Raising a lower bound a few Pauli strings at a time: 8 electrons in 8 orbitals of acetylene beside the methyl cation, 3.40 Å apart

Acetylene beside the methyl cation, stacked in parallel 3.40 Å apart (atoms 1 to 4 are the first one's). Its heavy atoms lie in the yz plane. Bond lengths in Å: C1–C2 1.19; C1–H3, C2–H4 1.05. We keep 8 electrons in 8 localized RHF/cc-pVDZ orbitals, and freeze the other 14. Filled in the mean field: 1 = σ(C1–H3), 2 = σ(C2–H4), 3 = π(C1–C2), 4 = π′(C1–C2). Empty: 5 = pz(C5), 6 = π*(C1–C2), 7 = σ*(C1–H3), 8 = σ*(C2–H4).

We keep only the states in which each of the orbital pairs (1, 7), (2, 8) and (4, 6) holds one up and one down electron. Orbital 3 stays full. Orbital 5 stays empty. Each electron is then a qubit, which is 0 in the first orbital of its pair and 1 in the second. Qubits 1, 2 and 3 are the pairs' up electrons, and 4, 5 and 6 their down electrons. Leaving out states can only raise the energy, so a lower bound for these qubits is not one for the whole active space. In Pauli strings, with rounded coefficients in millihartree and without its constant or any very small terms, H is defined as the average of this sum and its image under the exchange of qubits 1 ↔ 4, 2 ↔ 5 and 3 ↔ 6:
−29 X1 − 954 Z1 − 29 X2 − 954 Z2 − 386 Z3 + 20 X1X2 + 2 X1Z2 + 2 Z1X2 + 37 X1X3 − 2 Z1X3 + 155 X1X4 + 37 X1Z4 + 16 Z1Z4 + 20 X1X5 + 2 X1Z5 + 2 Z1X5 + 71 X1X6 − 12 X1Z6 + 6 Z1X6 − 2 Z1Z6 − 37 X2X3 + 2 Z2X3 + 155 X2X5 + 37 X2Z5 + 16 Z2Z5 − 71 X2X6 − 12 X2Z6 − 6 Z2X6 − 2 Z2Z6 + 135 X3X6 + 7 Z3Z6

E₀ is the lowest eigenvalue of this H. Its energy is linear in the moments, the expectation values of Pauli strings. As H is real, we can take the state to be real, so that strings with an odd number of Y's have moment zero. We also average the state over the exchange, so that a string and its image have the same moment. Minimizing ⟨H⟩ over all values of the moments that meet a chosen set of necessary conditions is a semidefinite program, and gives a lower bound (the moment or sum-of-squares hierarchy, or bootstrap).

The conditions that we impose are:
- Box bounds: every moment is within ±1.
- The square O†O has ⟨O†O⟩ ≥ 0 for every real combination O of the operators in a chosen basis, so that their moment matrix ⟨A†B⟩ is positive semidefinite. The basis can hold 1 and any string on one or two qubits, times i if it has an odd number of Y's. Products follow from X² = Y² = Z² = 1, XY = iZ, YZ = iX and ZX = iY. A moment enters the program when it first appears in H or in a condition, so a larger basis can bring new unknowns. So we test a candidate on the known part of its matrix, leaving out the operators whose products with it are new moments.

This H is small enough to diagonalize, so we do that first. To make a trial state, we take the main kets of the exact lowest state, and optimize and round their amplitudes. This trial state, which we don't normalize, gives an upper bound. Its kets give the qubits in order, with Z = 1 on 0 and Z = −1 on 1.
ψ = 200|000000⟩ − 33|001001⟩ − 16|100100⟩ − 16|010010⟩ − 5|001100⟩ + 5|001010⟩ − 5|100001⟩ + 5|010001⟩ + 3|101101⟩ + 3|011011⟩ + |110110⟩
Its energy is U ≈ −2309.482, and its correlation energy, counted from its first ket, is 50. By the gap we mean U minus the lower bound, and by a gain or loss a rise or fall of the lower bound. We also use E₀ to judge our progress and decide when to stop.

We start with these operators in the basis:
Basis: 1
The bound is then −3218.

At each step we look for single operators or small groups that would rule out the current minimizer, and shortlist them, mainly by cheap estimates that use ψ. We try each candidate by solving again, and keep the one that raises the bound most per operator. Those that we show or work through are picked afterwards: the winner, and a sample that favours large gains and violations. Choices are made before rounding, and ties or very near ties are broken arbitrarily. Gains, losses and computed bounds follow from the rounded gaps, so a very small gain or loss shows as zero. Moments, matrix entries, weights and other diagnostics are each rounded from unrounded values, so they can disagree in the last digits, or show as zero when small. Numbers are computed in floating point unless they are called proved. Proved bounds are rounded outwards, and the windows between them come from the printed numbers, as do percentages. By the minimizer we mean the optimal moments, taken near their analytic centre if they aren't unique.

Step 1. The gap is 909. We try 12 candidates, and show 6.
The off-diagonal moments that lower the minimizer's energy most, relative to ψ, are ⟨X1X4⟩ = −1 (−0.16 in ψ; coefficient 155 in ⟨H⟩, counting every term with this moment), ⟨X2X5⟩ = −1 (−0.16 in ψ; coefficient 155 in ⟨H⟩), ⟨X3X6⟩ = −1 (−0.32 in ψ; coefficient 135 in ⟨H⟩) and ⟨X1X6⟩ = −1 (−0.05 in ψ; coefficient 71 in ⟨H⟩).
Gains from some candidates: X1, X2 and Z4 → 62; X1, X4 and X5 → 69; X1, X1X2 and X1X5 → 69; X2, X2X4 and X2X5 → 69; X1X4 and X4X6 → 74; X1X6 and X3X6 → 74.
A larger group can help where its members can't. So when progress is slow, we may also add many of a block's operators at once, and repeatedly drop those that the certificate needs least. Of the groups along the way that are small enough for one step (never over 14) and keep over 15% of the gain that the pruning starts with, we take the one that gains most per operator. Blocks that lack fewer than four operators are left out. A dash means that the operators added gain too little to be worth pruning, or that pruning left no such group. The pruning starts from only 40 of the missing operators.
missing operators | gain from all | group left by pruning | its gain | per operator
153 | 909 | Z1, Z2, X1X4, X2X5, X2X6 | 365 | 73
We keep Z1, Z2, X1X4, X2X5 and X2X6.

The dual solution is a certificate: it writes ⟨H⟩ as the bound plus nonnegative terms, such as weighted squares. A term's slack is its value in ψ, so the slacks add up to the gap and show where the bound, or ψ, falls short. In a tight certificate, an operator's square can therefore have a large weight only if the operator nearly annihilates ψ. A certificate's split into squares isn't unique, so squares that we quote in different places can come from different splits. In tables, O combines the new operators, and perhaps some already in the basis, so that its square has a negative average at the minimizer.

Step 2. The gap is 544. We try 30 candidates, and show 7.
Terms with most slack, taking at most one from each block: 135(1 + ⟨X3X6⟩) has 92; 71(1 + ⟨X1X6⟩) has 68; 37(1 + ⟨X1X3⟩) has 37.
Off the diagonal, the energy is lowered most by ⟨X3X6⟩ = −1 (−0.32 in ψ; coefficient 135 in ⟨H⟩), ⟨X1X6⟩ = −1 (−0.05 in ψ; coefficient 71 in ⟨H⟩), ⟨X1X3⟩ = −1 (0.01 in ψ; coefficient 37 in ⟨H⟩) and ⟨X2X3⟩ = 1 (−0.01 in ψ; coefficient −37 in ⟨H⟩).
The minimizer has ⟨X1X2⟩ = −1 (0.00 in ψ; coefficient 20 in ⟨H⟩), ⟨X1X5⟩ = −1 (0.00 in ψ; coefficient 20 in ⟨H⟩), ⟨X1X4⟩ = −0.16, ⟨X2X5⟩ = −0.09 and ⟨X1X2X4X5⟩ = −0.10. For O = X2X4 + 0.6 X1X4 + 0.6 X2X5 + 0.6,
⟨O†O⟩ = 2.08 + 2.4⟨X1X2⟩ + 1.2⟨X1X5⟩ + 0.72⟨X1X2X4X5⟩ + 0.72⟨X1X4⟩ + 0.72⟨X2X5⟩ = 2.08 − 2.40 − 1.20 − 0.07 − 0.12 − 0.06 = −1.77, against 1.9 in ψ.
Adding X2X4 would bring in the new moment ⟨Z1X2X4⟩, and constrain ⟨X1X3⟩, ⟨X1X5⟩ and ⟨X1X2⟩, whose box-bound terms have slack 37 + 20 + 20 = 77. It gains 22.
Other candidates:
add | O | ⟨O†O⟩ | in ψ | gain
X4 | Z2 + X4 − 1 | −3.0 | 1.0 | 57
X1X2 | X1X2 + 0.6 X1X4 + 0.6 X2X5 + 0.6 | −1.8 | 1.9 | 24
Z1X2 | Z1 − Z1X2 − 1 | −3.0 | 1.0 | 28
X1X3 | X1X3 + 0.7 X1X4 + 0.7 | −1.0 | 1.8 | 43
X1X6 | X1X6 + 0.6 X1X4 + 0.6 X2X6 + 0.6 | −1.8 | 2.0 | 80
Z2X5 | Z2 − Z2X5 − 1 | −3.0 | 1.0 | 58
We keep X1X6.

Step 3. The gap is 464. We try 31 candidates, and show 8.
The minimizer has ⟨X2Z5⟩ = −1 (0.00 in ψ; coefficient 37 in ⟨H⟩) and ⟨Z1Z2⟩ = 1. For O = Z2 − 0.7 Z1 + 0.7 iY2Z5,
⟨O†O⟩ = 1.98 − 1.4⟨Z1Z2⟩ + 1.4⟨X2Z5⟩ = 1.98 − 1.40 − 1.40 = −0.82, against 0.62 in ψ.
Adding iY2Z5 would bring in the new moment ⟨Z2X3Z5⟩, and constrain ⟨X2Z5⟩, whose box-bound term has slack 37. It gains 36.
Other candidates:
add | O | ⟨O†O⟩ | in ψ | gain
X1 | X1 + Z2 − 1 | −3.0 | 1.0 | 31
Z3, iY3X6 | Z3 + 0.7 iY3X6 − 0.7 | −0.82 | 0.21 | 112
X4 | Z1 + X4 − 1 | −3.0 | 1.0 | 59
X5 | Z1 + X5 − 1 | −3.0 | 1.0 | 59
X6 | Z1 − Z2 + X6 | −3.0 | 1.1 | 48
X1Z4 | X1Z4 − 0.7 X1X6 + 0.7 | −0.91 | 2.0 | 38
X2X4 | X2X4 + 0.7 X1X4 + 0.7 | −0.91 | 1.8 | 22
We keep X4. The new certificate has X4 in the square of Z1 + 0.26 X4 + 0.08 X1X4 − 0.86 + …, with weight 71, and its cross terms with X4 supply all of the coefficient −29 of ⟨X1⟩ in ⟨H⟩.

Step 4. The gap is 405. We try 29 candidates, and show 11.
(a) The minimizer has ⟨X2⟩ = 1 (0.00 in ψ; coefficient −29 in ⟨H⟩), ⟨X2Z5⟩ = −1 (0.00 in ψ; coefficient 37 in ⟨H⟩) and ⟨Z2⟩ = 1.00. For O = Z2 + X5 − 1,
⟨O†O⟩ = 3 + 2⟨X2Z5⟩ − 2⟨Z2⟩ − 2⟨X2⟩ = 3.00 − 2.00 − 2.00 − 2.00 = −3.00, against 1.0 in ψ.
Adding X5 would bring in the new moments ⟨X1X2X4⟩, ⟨X1X5X6⟩ and ⟨X2X3X5⟩, and constrain ⟨X2Z5⟩, ⟨X2⟩ and ⟨Z1X5⟩, whose box-bound terms have slack 37 + 29 + 2 = 68. It gains 71.
(b) The minimizer has ⟨Z2Z5⟩ = −1 (1.00 in ψ). For O = Z5 + 0.8 X2 − 0.8 Z2Z5 − 1,
⟨O†O⟩ = 3.28 + 1.6⟨X2Z5⟩ − 3.6⟨Z2⟩ − 1.6⟨X2⟩ + 1.6⟨Z2Z5⟩ = 3.28 − 1.60 − 3.60 − 1.60 − 1.60 = −5.12, against 1.3 in ψ.
Adding X2, Z5 and Z2Z5 would bring in 11 new moments, and constrain ⟨X2Z5⟩, ⟨Z2Z5⟩, ⟨X2⟩, ⟨X1X5⟩ and 2 more, whose box-bound terms have slack 37 + 32 + 29 + 20 + 4 = 122. They gain 106, and separately they gain 35, 32 and 32.
Gains from other candidates: X2 → 35; iY2 → 45; X1X2 → 38; Z1X2 → 35; iY1X5 → 19; X2X3 → 27; X2X4 → 30; Z2X5 → 58; X4Z6 → 20.
We keep X5.

Step 5. The gap is 334. We try 30 candidates, and show 12.
(a) The minimizer has ⟨X1X3⟩ = −1.00 (0.01 in ψ; coefficient 37 in ⟨H⟩), ⟨X3X6⟩ = −1 (−0.32 in ψ; coefficient 135 in ⟨H⟩), ⟨Z3⟩ = 1 and ⟨X1X6⟩ = 0.10. For O = X3X6 + 0.6 X1X6 + 0.6 iY3X6 + 0.6,
⟨O†O⟩ = 2.08 + 1.2⟨X1X3⟩ − 1.2⟨Z3⟩ + 1.2⟨X3X6⟩ + 0.72⟨X1X6⟩ = 2.08 − 1.20 − 1.20 − 1.20 + 0.07 = −1.45, against 0.54 in ψ.
Adding X3X6 and iY3X6 would bring in 6 new moments, and constrain ⟨X3X6⟩ and ⟨Z3⟩, whose box-bound terms have slack 92 + 21 = 113. They gain 158, and separately they gain 41 and 0.
(b) The minimizer has ⟨Z1Z4⟩ = −1 (1.00 in ψ) and ⟨Z1⟩ = 0.99. For O = Z1 − Z1Z4 − 1,
⟨O†O⟩ = 3 − 4⟨Z1⟩ + 2⟨Z1Z4⟩ = 3.00 − 3.96 − 2.00 = −2.96, against 1.1 in ψ.
Adding Z1Z4 would bring in 5 new moments, and constrain ⟨Z1Z4⟩, whose box-bound term has slack 32. It gains 33.
Gains from other candidates: Z3 → 29; Z5 → 34; X6 → 15; iY6 → 20; iY6 and Z1X6 → 24; X1X2 → 27; Z2Z5 → 33; X3X6 → 41; X4X6 → 18; X5X6 → 18.
We keep X3X6 and iY3X6. To see why X3X6 and iY3X6 go together, note that X3X6|000000⟩ = −iY3X6|000000⟩. So this ket of ψ is annihilated by X3X6 + iY3X6. Its square averages to 0.11 in ψ, against 1.0 for X3X6 alone. The new certificate has X3X6 in the square of X3X6 + 0.94 iY3X6 + 0.07 X1X6 + 0.33 + …, with weight 205, and its cross terms with X3X6 supply all of the coefficient 135 of ⟨X3X6⟩ in ⟨H⟩.

Step 6. The gap is 175.7. We try 30 candidates, and show 11.
Terms with most slack: 16(1 + ⟨Z1Z4⟩) has 32; 16(1 + ⟨Z2Z5⟩) has 32.
(a) The minimizer has ⟨X1Z6⟩ = 1 (0.00 in ψ; coefficient −12 in ⟨H⟩), ⟨X2Z6⟩ = 1 (0.00 in ψ; coefficient −12 in ⟨H⟩) and ⟨X1X2⟩ = −0.69 (0.00 in ψ; coefficient 20 in ⟨H⟩). For O = Z3 − 0.9 X4 − 0.9 X5,
⟨O†O⟩ = 2.62 − 1.8⟨X1Z6⟩ − 1.8⟨X2Z6⟩ + 1.62⟨X1X2⟩ = 2.62 − 1.80 − 1.80 − 1.12 = −2.10, against 2.6 in ψ.
Adding Z3 would bring in 6 new moments, and constrain ⟨X1Z6⟩ and ⟨X2Z6⟩, whose box-bound terms have slack 12 + 12 = 24. It gains 29.9.
(b) The minimizer has ⟨Z2Z5⟩ = −1 (1.00 in ψ) and ⟨Z2⟩ = 0.98. For O = Z2 − Z2Z5 − 1,
⟨O†O⟩ = 3 − 4⟨Z2⟩ + 2⟨Z2Z5⟩ = 3.00 − 3.92 − 2.00 = −2.92, against 1.1 in ψ.
Adding Z2Z5 would bring in 6 new moments, and constrain ⟨Z2Z5⟩, whose box-bound term has slack 32. It gains 32.0.
Gains from other candidates: X3 → 4.3; Z4 → 34.0; Z5 → 34.0; iY6 → 15.0; Z1Z4 → 32.0; X1Z6 → 10.0; iY2X4 → 17.0; X2Z6 → 10.0; X4Z6 → 8.4.
We keep Z4. Note that Z4|000000⟩ = |000000⟩. So this ket of ψ is annihilated by Z4 − 1. Its square averages to 0.028 in ψ, against 1.0 for Z4 alone. The new certificate has Z4 in the square of Z4 + 0.51 X3X6 + 0.023 X5 − 1 + …, with weight 44, and its cross terms with Z4 supply all of the coefficient 2 of ⟨Z1X2⟩ in ⟨H⟩.

Step 7. The gap is 141.7. We try 30 candidates, and show 9.
(a) The minimizer has ⟨Z2Z5⟩ = −1 (1.00 in ψ) and ⟨Z2⟩ = 0.98. For O = Z2 − Z2Z5 − 1,
⟨O†O⟩ = 3 − 4⟨Z2⟩ + 2⟨Z2Z5⟩ = 3.00 − 3.92 − 2.00 = −2.92, against 1.1 in ψ.
Adding Z2Z5 would bring in 6 new moments, and constrain ⟨Z2Z5⟩, whose box-bound term has slack 32. It gains 36.6.
(b) For O = Z2 + Z5 − 1,
⟨O†O⟩ = 3 + 2⟨Z2Z5⟩ − 4⟨Z2⟩ = 3.00 − 2.00 − 3.92 = −2.92, against 1.1 in ψ.
Adding Z5 would bring in the new moments ⟨X1Z5X6⟩ and ⟨Z2X3X5⟩, and constrain ⟨Z2Z5⟩ and ⟨X1Z2⟩, whose box-bound terms have slack 32 + 2 = 34. It gains 39.0.
Gains from other candidates: iY2, X1X2 and X2X4 → 46.8; Z3 → 29.4; X6 → 14.3; iY1X2 and iY1Z6 → 25.0; iX2Y4 → 20.6; iY2X4 → 17.8; Z3X5 → 15.3.
We keep Z5. Note that Z5|000000⟩ = |000000⟩. So this ket of ψ is annihilated by Z5 − 1. Its square averages to 0.028 in ψ, against 1.0 for Z5 alone. The new certificate has Z5 in the square of Z5 + 0.5 X3X6 + 0.47 iY3X6 − 0.73 + …, with weight 108.

Step 8. The gap is 102.7. We try 29 candidates, and show 11.
Terms with most slack: 20(1 + ⟨X1X5⟩) has 20; the square of X1X6 + X2X6 − 0.95 Z1 + 0.95 Z2 + … with weight 7.8 has 14; 7.0(1 + ⟨Z3Z6⟩) has 14.
(a) The minimizer has ⟨Z1X6⟩ = −1 (0.00 in ψ; coefficient 6 in ⟨H⟩), ⟨Z2X6⟩ = 1 (0.00 in ψ; coefficient −6 in ⟨H⟩) and ⟨Z1Z2⟩ = 0.99. For O = Z1 − Z2 + X6,
⟨O†O⟩ = 3 − 2⟨Z1Z2⟩ + 2⟨Z1X6⟩ − 2⟨Z2X6⟩ = 3.00 − 1.98 − 2.00 − 2.00 = −2.98, against 1.1 in ψ.
Adding X6 would bring in the new moment ⟨X3⟩, and constrain ⟨Z1X6⟩, ⟨Z2X6⟩, ⟨Z1X3⟩ and ⟨Z2X3⟩, whose box-bound terms have slack 6 + 6 + 2 + 2 = 16. It gains 15.8.
(b) The minimizer has ⟨X1Z6⟩ = 1 (0.00 in ψ; coefficient −12 in ⟨H⟩), ⟨X2Z6⟩ = 1 (0.00 in ψ; coefficient −12 in ⟨H⟩) and ⟨X1X2⟩ = −0.97 (0.00 in ψ; coefficient 20 in ⟨H⟩). For O = Z3 − X4 − X5,
⟨O†O⟩ = 3 − 2⟨X1Z6⟩ − 2⟨X2Z6⟩ + 2⟨X1X2⟩ = 3.00 − 2.00 − 2.00 − 1.94 = −2.94, against 3.0 in ψ.
Adding Z3 would bring in 6 new moments, and constrain ⟨X1Z6⟩, ⟨X2Z6⟩, ⟨Z1Z6⟩ and ⟨Z2Z6⟩, whose box-bound terms have slack 12 + 12 + 0 + 0 = 24. It gains 25.1.
Gains from other candidates: X3 → 15.5; iY6 → 20.5; X1X5 → 23.0; X1Z6 → 9.9; X2X4 → 23.0; iY2Z6 → 11.6; Z3X5 → 11.7; iZ3Y5 → 13.5; X4X5 → 20.6.
We keep Z3. The new certificate has Z3 in the square of iY3X6 + 0.8 X3X6 + 0.78 Z3 − 0.65 X5 + …, with weight 12, and its cross terms with Z3 supply all of the coefficient −12 of ⟨X2Z6⟩ in ⟨H⟩.

Step 9. The gap is 77.6. We try 30 candidates, and show 8.
(a) The minimizer has ⟨X1X5⟩ = −1 (0.00 in ψ; coefficient 20 in ⟨H⟩), ⟨X1X2⟩ = −0.96 (0.00 in ψ; coefficient 20 in ⟨H⟩) and ⟨X1X4⟩ = −0.15. For O = X1X5 + 0.7 X1X4 + 0.8,
⟨O†O⟩ = 2.13 + 1.4⟨X1X2⟩ + 1.6⟨X1X5⟩ + 1.12⟨X1X4⟩ = 2.13 − 1.34 − 1.60 − 0.17 = −0.98, against 2.0 in ψ.
Adding X1X5 would bring in 4 new moments, and constrain ⟨X1X5⟩, whose box-bound term has slack 20. It gains 23.0.
(b) The minimizer has ⟨Z2Z5⟩ = 0.99. For O = Z5 − 0.7 Z2 + 0.7 iX1Y5,
⟨O†O⟩ = 1.98 − 1.4⟨Z2Z5⟩ + 1.4⟨X1X5⟩ = 1.98 − 1.39 − 1.40 = −0.81, against 0.58 in ψ.
Adding iX1Y5 would bring in the new moments ⟨Y1Y5⟩, ⟨X1X2Z5⟩ and ⟨X1Y3Y5X6⟩, and constrain ⟨X1X5⟩, whose box-bound term has slack 20. It gains 18.7.
Gains from other candidates: X1 → 12.7; X3 → 15.5; X6 → 15.7; X1X2 → 19.5; Z3Z4 and Z4Z6 → 13.8; X4X5 → 19.6.
We keep X1X5. The new certificate has X1X5 in the square of Z1 + 0.73 Z5 − 0.12 X1X5 − 1.76 + …, with weight 46, and its cross terms with X1X5 supply all of the coefficient 20 of ⟨X1X5⟩ in ⟨H⟩.

Step 10. The gap is 54.6. We try 30 candidates, and show 13.
Terms with most slack: 7.0(1 + ⟨Z3Z6⟩) has 14; the square of Z2 + 0.93 Z1 − 0.63 Z3 − 1.13 + … with weight 16 has 11.
(a) The minimizer has ⟨Z2X3⟩ = −1 (0.00 in ψ; coefficient 2 in ⟨H⟩), ⟨Z2X6⟩ = 1 (0.00 in ψ; coefficient −6 in ⟨H⟩) and ⟨Z2Z5⟩ = 0.99. For O = Z2 − Z5 − X6,
⟨O†O⟩ = 3 − 2⟨Z2Z5⟩ − 2⟨Z2X6⟩ + 2⟨Z2X3⟩ = 3.00 − 1.98 − 2.00 − 2.00 = −2.98, against 1.0 in ψ.
Adding X6 would bring in the new moments ⟨X3⟩ and ⟨X3Z6⟩, and constrain ⟨Z1X6⟩, ⟨Z2X6⟩, ⟨Z1X3⟩ and ⟨Z2X3⟩, whose box-bound terms have slack 6 + 6 + 2 + 2 = 16. It gains 15.8.
(b) The minimizer has ⟨X1X2⟩ = −0.94 (0.00 in ψ; coefficient 20 in ⟨H⟩) and ⟨Z1Z4⟩ = 0.99. For O = X4 + 0.7 X5 + 0.7 iZ1Y4,
⟨O†O⟩ = 1.98 + 1.4⟨X1X2⟩ − 1.4⟨Z1Z4⟩ = 1.98 − 1.32 − 1.39 = −0.73, against 0.58 in ψ.
Adding iZ1Y4 would bring in the new moments ⟨Y1X2Y4⟩, ⟨Y1X3Y4⟩ and ⟨Y1X3Z4Y6⟩. It gains 14.5.
Gains from other candidates: X3 → 15.4; Z6 → 13.9; X1X2 → 12.2; iX1Y2 → 12.4; iY1X2 → 12.5; iY1X6 → 12.1; Z2Z3 and Z2Z6 → 13.7; iZ2Y5, iX3Y5 and iY5X6 → 21.6; iX3Y6 → 14.0; X4X5 → 11.4; iX4Y5 → 11.7.
We keep X6.

Step 11. The gap is 38.8. We try 29 candidates, and show 6.
Terms with most slack: 7.0(1 + ⟨Z3Z6⟩) has 14; the square of Z2 + 0.74 Z1 − 0.59 Z3 − 1 + … with weight 18 has 11.
Off the diagonal, the energy is lowered most by ⟨X1X2⟩ = −0.93 (0.00 in ψ; coefficient 20 in ⟨H⟩), ⟨X2X3⟩ = 0.11 (−0.01 in ψ; coefficient −37 in ⟨H⟩) and ⟨X1X3⟩ = −0.11 (0.01 in ψ; coefficient 37 in ⟨H⟩).
add | O | ⟨O†O⟩ | in ψ | gain
iY4 | X4 + 0.7 iY4 + 0.7 X5 | −0.70 | 0.60 | 13.5
Z6 | Z3 + Z6 − 1 | −2.8 | 1.2 | 14.0
iZ2Y5 | X5 + 0.7 X4 + 0.7 iZ2Y5 | −0.71 | 0.58 | 14.1
iZ1Y4 | X4 + 0.7 X5 + 0.7 iZ1Y4 | −0.71 | 0.58 | 14.1
Z3Z5, Z5Z6 | Z5 − Z3Z5 − Z5Z6 | −2.8 | 1.2 | 13.8
iX3Y6 | X3X6 + iX3Y6 + iY3X6 | −2.8 | 1.2 | 14.0
We keep iZ2Y5. Note that iZ2Y5|000000⟩ = −X5|000000⟩. So this ket of ψ is annihilated by iZ2Y5 + X5. Its square averages to 0.005 in ψ, against 1.0 for iZ2Y5 alone. The new certificate has iZ2Y5 in the square of X5 + 0.99 iZ2Y5 + 0.34 Z5 − 0.41 + …, with weight 45, and its cross terms with iZ2Y5 supply 30 of the coefficient 37 of ⟨X2Z5⟩ in ⟨H⟩.

Step 12. The gap is 24.68. We try 29 candidates, and show 9.
Terms with most slack: 7.0(1 + ⟨Z3Z6⟩) has 14; the square of Z1 + 0.59 X5 + 0.58 iZ2Y5 − 0.39 Z3 + … with weight 45 has 5.
Off the diagonal, the energy is lowered most by ⟨X1Z4⟩ = −0.18 (0.00 in ψ; coefficient 37 in ⟨H⟩), ⟨X1X6⟩ = −0.10 (−0.05 in ψ; coefficient 71 in ⟨H⟩), ⟨X1X2⟩ = −0.17 (0.00 in ψ; coefficient 20 in ⟨H⟩) and ⟨X2X6⟩ = 0.08 (0.05 in ψ; coefficient −71 in ⟨H⟩).
add | O | ⟨O†O⟩ | in ψ | gain
Z6 | Z3 + Z6 − 1 | −2.8 | 1.2 | 14.71
iX1Y4 | X1X4 + 0.8 iX1Y4 + 0.6 X6 | −0.57 | 0.42 | 3.19
iX1Y6 | X1X6 + 0.7 X4 + 0.7 iX1Y6 | −0.50 | 0.66 | 1.75
iY1X6 | X1X6 + 0.8 iY1X6 + 0.6 X4 | −0.57 | 0.42 | 2.65
iX3Y6 | X3X6 + iX3Y6 + iY3X6 | −2.8 | 1.2 | 14.01
Y3Y6 | X3X6 + iY3X6 − Y3Y6 | −2.8 | 1.2 | 13.95
Z3Z6 | Z3 − Z3Z6 − 1 | −2.8 | 1.2 | 14.31
X4Z6 | X4 + 0.7 X1X6 − 0.7 X4Z6 | −0.50 | 0.66 | 1.25
iY4Z6 | Z1 − Z3 + 0.8 X4 + 0.7 iY4Z6 − 0.3 iY3X6 | −0.18 | 0.12 | 1.20
We keep Z6. Note that Z6|000000⟩ = |000000⟩. So this ket of ψ is annihilated by Z6 − 1. Its square averages to 0.11 in ψ, against 1.0 for Z6 alone. The new certificate has Z6 in the square of Z6 + 0.62 Z4 − 0.36 X3X6 − 2.21 + …, with weight 61.

If a square averages to −v at the minimizer, forcing it up to zero should raise the bound by about kv²/2, where k is its stiffness. A new operator often gains more than that, since it allows other squares too. One extra solve gives the stiffness of every square: 1/k = gᵀ(∇²Φ)⁻¹g, where g is the gradient of that average with respect to the independent moments, and Φ = −μ Σ log det is the interior-point solver's barrier, summed over the blocks and scalar inequalities, at the central path's point with μ = gap/200. These estimates can be a poor guide, so we leave them out at steps where box bounds account for much of the gap, and out of a step's table, or its set of worked examples, if that has an estimate far above the gap.

Step 13. The gap is 9.97. We try 29 candidates, and show 9.
Off the diagonal, the energy is lowered most by ⟨X1Z4⟩ = −0.16 (0.00 in ψ; coefficient 37 in ⟨H⟩), ⟨X1X2⟩ = −0.15 (0.00 in ψ; coefficient 20 in ⟨H⟩) and ⟨X1X3⟩ = −0.07 (0.01 in ψ; coefficient 37 in ⟨H⟩).
add | lowest eigenvector of the enlarged matrix | eigenvalue −v | eigenvector's square in ψ | k | kv²/2 | gain
iY4 | 0.7 X4 + 0.5 iY4 + 0.4 X1X6 − 0.2 Z3 + … | −0.29 | 0.22 | 55 | 2.3 | 3.81
iX1Y4 | 0.7 X1X4 + 0.5 iX1Y4 + 0.4 X6 − 0.2 X2X5 + … | −0.33 | 0.29 | 7.4 | 0.40 | 3.36
iY1X4 | 0.7 X1X4 + 0.5 iY1X4 + 0.4 X6 − 0.2 X2X5 + … | −0.32 | 0.26 | 8.9 | 0.46 | 1.75
iZ1Y4 | 0.6 X4 + 0.5 iZ1Y4 − 0.4 Z3 + 0.3 Z6 + … | −0.13 | 0.028 | 230 | 1.9 | 4.28
iZ2Y6 | 0.7 X6 + 0.5 iZ2Y6 + 0.4 X1X4 − 0.2 Z2 + … | −0.23 | 0.29 | 36 | 1.0 | 0.97
X4Z6 | 0.7 X4 − 0.5 X4Z6 + 0.4 X1X6 + 0.2 X1X4 + … | −0.27 | 0.33 | 46 | 1.7 | 1.27
iY4Z6 | 0.5 Z3 − 0.5 X4 − 0.5 iY4Z6 − 0.3 Z6 + … | −0.10 | 0.066 | 210 | 1.1 | 1.56
Z4X6 | 0.7 X6 − 0.5 Z4X6 + 0.4 X1X4 − 0.2 + … | −0.29 | 0.21 | 37 | 1.6 | 1.75
iZ5Y6 | 0.7 X6 + 0.5 iZ5Y6 + 0.4 X1X4 − 0.2 Z2 + … | −0.22 | 0.30 | 37 | 0.90 | 0.85
We keep iZ1Y4. The new certificate has iZ1Y4 in the square of X4 + 0.99 iZ1Y4 + 0.16 Z4 − 0.43 + …, with weight 38, and its cross terms with iZ1Y4 supply 12 of the coefficient 37 of ⟨X1Z4⟩ in ⟨H⟩.

Step 14. The gap is 5.69. We try 30 candidates, and show 7.
Terms with most slack: the square of X3X6 + 0.86 iY3X6 − 0.78 Z2 + 1.64 + … with weight 122 has 1.9.
Off the diagonal, the energy is lowered most by ⟨X1X3⟩ = −0.07 (0.01 in ψ; coefficient 37 in ⟨H⟩), ⟨X2X3⟩ = 0.06 (−0.01 in ψ; coefficient −37 in ⟨H⟩), ⟨X1X2⟩ = −0.12 (0.00 in ψ; coefficient 20 in ⟨H⟩) and ⟨X2X6⟩ = 0.062 (0.049 in ψ; coefficient −71 in ⟨H⟩).
add | eigenvector | −v | in ψ | k | kv²/2 | gain
iX1Y2 | 0.9 Z2 − 0.2 Z6 + 0.1 iX1Y2 − 0.2 + … | −0.013 | 0.021 | 3600 | 0.30 | 1.21
iY2X3 | 0.8 Z2 − 0.3 Z1 − 0.1 iY2X3 − 0.3 + … | −0.0088 | 0.015 | 12000 | 0.46 | 1.44
Z2X3, X3Z4 | 0.5 X3Z4 − 0.5 Z2X3 + 0.5 iZ1Y4 + 0.4 X4 + … | −0.068 | 0.018 | 180 | 0.42 | 1.01
iX2Y5 | 0.7 X2X5 + 0.5 iX2Y5 − 0.4 X1X4 − 0.2 X1X6 + … | −0.37 | 0.30 | 0.46 | 0.03 | 0.20
iY2X5 | 0.7 X2X5 + 0.5 iY2X5 − 0.4 X1X4 − 0.2 X1X6 + … | −0.37 | 0.29 | 0.48 | 0.03 | 0.72
X3Z5 | 0.6 iZ2Y5 + 0.6 X5 − 0.1 X3Z5 + 0.4 + … | −0.0088 | 0.014 | 8400 | 0.33 | 0.63
X5X6 | 0.5 X3X6 + 0.4 iY3X6 − 0.08 X5X6 + 0.6 + … | −0.0068 | 0.0081 | 28000 | 0.65 | 0.81
We keep iY2X3. The new certificate has iY2X3 in the square of Z2 − 0.19 X2X5 − 0.04 iY2X3 − 1.33 + …, with weight 319, and its cross terms with iY2X3 supply −24 of the coefficient −37 of ⟨X2X3⟩ in ⟨H⟩.

Step 15. The gap is 4.25. We try 30 candidates, and show 7.
Terms with most slack: the square of Z1 − 0.77 X3X6 − 0.65 iY3X6 − 0.89 + … with weight 108 has 1.3.
Off the diagonal, the energy is lowered most by ⟨X1X3⟩ = −0.05 (0.01 in ψ; coefficient 37 in ⟨H⟩), ⟨X1X2⟩ = −0.12 (0.00 in ψ; coefficient 20 in ⟨H⟩), ⟨X2X6⟩ = 0.064 (0.049 in ψ; coefficient −71 in ⟨H⟩) and ⟨X2Z5⟩ = −0.027 (0.000 in ψ; coefficient 37 in ⟨H⟩).
add | eigenvector | −v | in ψ | k | kv²/2 | gain
iY1X2 | 0.9 Z1 − 0.2 Z6 + 0.1 iY1X2 − 0.2 + … | −0.014 | 0.025 | 1300 | 0.13 | 1.15
X1X3 | 0.5 Z1 − 0.3 X5 − 0.09 X1X3 − 0.7 + … | −0.0064 | 0.013 | 7800 | 0.16 | 1.04
iX1Y4 | 0.7 X1X4 + 0.5 iX1Y4 − 0.4 X2X5 + 0.2 X1X6 + … | −0.30 | 0.29 | 0.37 | 0.02 | 0.98
Z2X3 | 0.7 X5 + 0.7 iZ2Y5 + 0.1 Z2 − 0.09 Z2X3 + … | −0.0064 | 0.013 | 6400 | 0.13 | 0.32
iX2Y5 | 0.7 X2X5 + 0.5 iX2Y5 − 0.4 X1X4 − 0.3 X1X6 + … | −0.34 | 0.28 | 0.43 | 0.02 | 0.14
iY2X5 | 0.7 X2X5 + 0.5 iY2X5 − 0.4 X1X4 − 0.3 X1X6 + … | −0.34 | 0.28 | 0.43 | 0.02 | 0.65
iY4X5 | 0.9 Z4 − 0.3 Z3 + 0.1 iY4X5 − 0.2 + … | −0.013 | 0.019 | 3700 | 0.31 | 0.78
We keep iY1X2.

Step 16. The gap is 3.10. We try 30 candidates, and show 6.
Terms with most slack: the square of Z1 − 0.81 X3X6 − 0.68 iY3X6 − 1.42 + … with weight 144 has 1.3.
Off the diagonal, the energy is lowered most by ⟨X1X3⟩ = −0.07 (0.01 in ψ; coefficient 37 in ⟨H⟩), ⟨X2Z5⟩ = −0.04 (0.00 in ψ; coefficient 37 in ⟨H⟩) and ⟨X2X6⟩ = 0.057 (0.049 in ψ; coefficient −71 in ⟨H⟩).
add | eigenvector | −v | in ψ | k | kv²/2 | gain
iY1X3 | 0.8 Z1 − 0.3 Z2 + 0.09 iY1X3 − 0.3 + … | −0.0067 | 0.0069 | 31000 | 0.70 | 1.19
iX1Y4 | 0.7 X1X4 + 0.6 iX1Y4 − 0.4 X2X5 + 0.1 X6 + … | −0.24 | 0.21 | 0.74 | 0.02 | 0.34
iY1X4 | 0.7 X1X4 + 0.6 iY1X4 − 0.4 X2X5 + 0.1 X6 + … | −0.24 | 0.21 | 0.74 | 0.02 | 0.11
iX1Y5 | 0.6 Z3 − 0.5 X1X5 − 0.5 iX1Y5 − 0.3 Z6 + … | −0.040 | 0.010 | 63 | 0.05 | 0.08
iY2X5 | 0.7 X2X5 + 0.6 iY2X5 − 0.4 X1X4 − 0.1 X6 + … | −0.24 | 0.21 | 0.67 | 0.02 | 0.09
iX3Y6 | 0.5 Z3 + 0.4 X3X6 + 0.4 iX3Y6 − 0.4 Z5 + … | −0.0018 | 0.0031 | 35000 | 0.06 | 0.08
We keep iY1X3. The new certificate has iY1X3 in the square of Z1 + 0.33 Z6 + 0.03 iY1X3 − 1.43 + …, with weight 295, and its cross terms with iY1X3 supply 20 of the coefficient 37 of ⟨X1X3⟩ in ⟨H⟩.

With 21 operators added, the bound is −2311.390 and the gap is 1.908. We stop here to keep the program small.

Putting every allowed operator into the basis would leave a gap of 0.322.

To see which of the first 15 choices still matter, we take each out of the final basis in turn:
operators | gain when added | loss if removed now
Z1, Z2, X1X4, X2X5, X2X6 | 365 | 474
X1X6 | 80 | 71.7
X4 | 59 | 44.5
X5 | 71 | 44.6
X3X6, iY3X6 | 158 | 114.7
Z4 | 34.0 | 39.0
Z5 | 39.0 | 38.2
Z3 | 25.1 | 38.9
X1X5 | 23.0 | 20.38
X6 | 15.8 | 15.71
iZ2Y5 | 14.1 | 3.72
Z6 | 14.71 | 15.22
iZ1Y4 | 4.28 | 3.65
iY2X3 | 1.44 | 1.36
iY1X2 | 1.15 | 1.10

A cheaper search takes the candidate with the highest score per operator at each step, without trying the others. Let −v be the lowest eigenvalue that the candidate's block would have at the minimizer, and s the average in ψ of that eigenvector's square. From the same start, each score picks up to 13 operators, and stops sooner if it finds no candidate that fits. These are its picks, and the gap after each:
By the violation v: X1, X2 and X4 → 840; Z5 → 781; X3 → 696; Z1 → 651; X6 → 571; Z6 → 545; Z4 → 510; Z3 → 496; Z2 → 464; iY2X5 → 322; iY2X4 → 308.
By the relative violation v/(v + s): X3X6 and iY3X6 → 796; Z1Z6 → 796; Z2Z6 → 796; iY6 → 793; Z1Z2 → 792; X6 → 785; Z1 → 784; Z1X6 → 782; Z2X6 → 780; X4X6 → 622; Z1X2 → 514; X2 → 512.
By their product v²/(v + s): X1, X2 and Z4 → 847; X5 → 781; X3 → 696; Z1 and Z1Z4 → 656; Z2 → 616; Z5 → 576; iY2Z6 → 562; X6 → 488; iY1Z6 → 474; iY2 → 304.
The search above, which also added many operators at once and pruned them, left 77.6 after 13 operators.

The sum-of-squares certificate for the conditions that we chose, rounded to rational numbers and verified in exact arithmetic, proves E₀ ≥ −2311.391. These are some of its main squares:
weight | operator | slack
359 | Z1 − 0.17 X1X4 − 0.08 X3X6 − 1.13 + … | 0.51
340 | Z2 − 0.17 X2X5 − 0.1 X3X6 − 1.17 + … | 0.28
127 | Z6 − 0.32 X3X6 − 0.06 X1X6 − 1.1 + … | 0.08
72 | Z5 + 0.47 X3X6 − 0.36 Z3 − 0.86 + … | 0.27
50 | Z4 + 0.39 X3X6 + 0.37 iZ1Y4 − 0.63 + … | 0.31
15 | X5 + 0.98 iZ2Y5 − 0.36 X3X6 − 0.33 iY3X6 + … | 0.18

With the trial state, we have proved −2311.391 ≤ E₀ ≤ −2309.482, a window of 1.909, or 3.8% of ψ's correlation energy. Our earlier diagonalization gave E₀ ≈ −2309.804, so the lower bound is off by 1.587 and the upper by 0.322.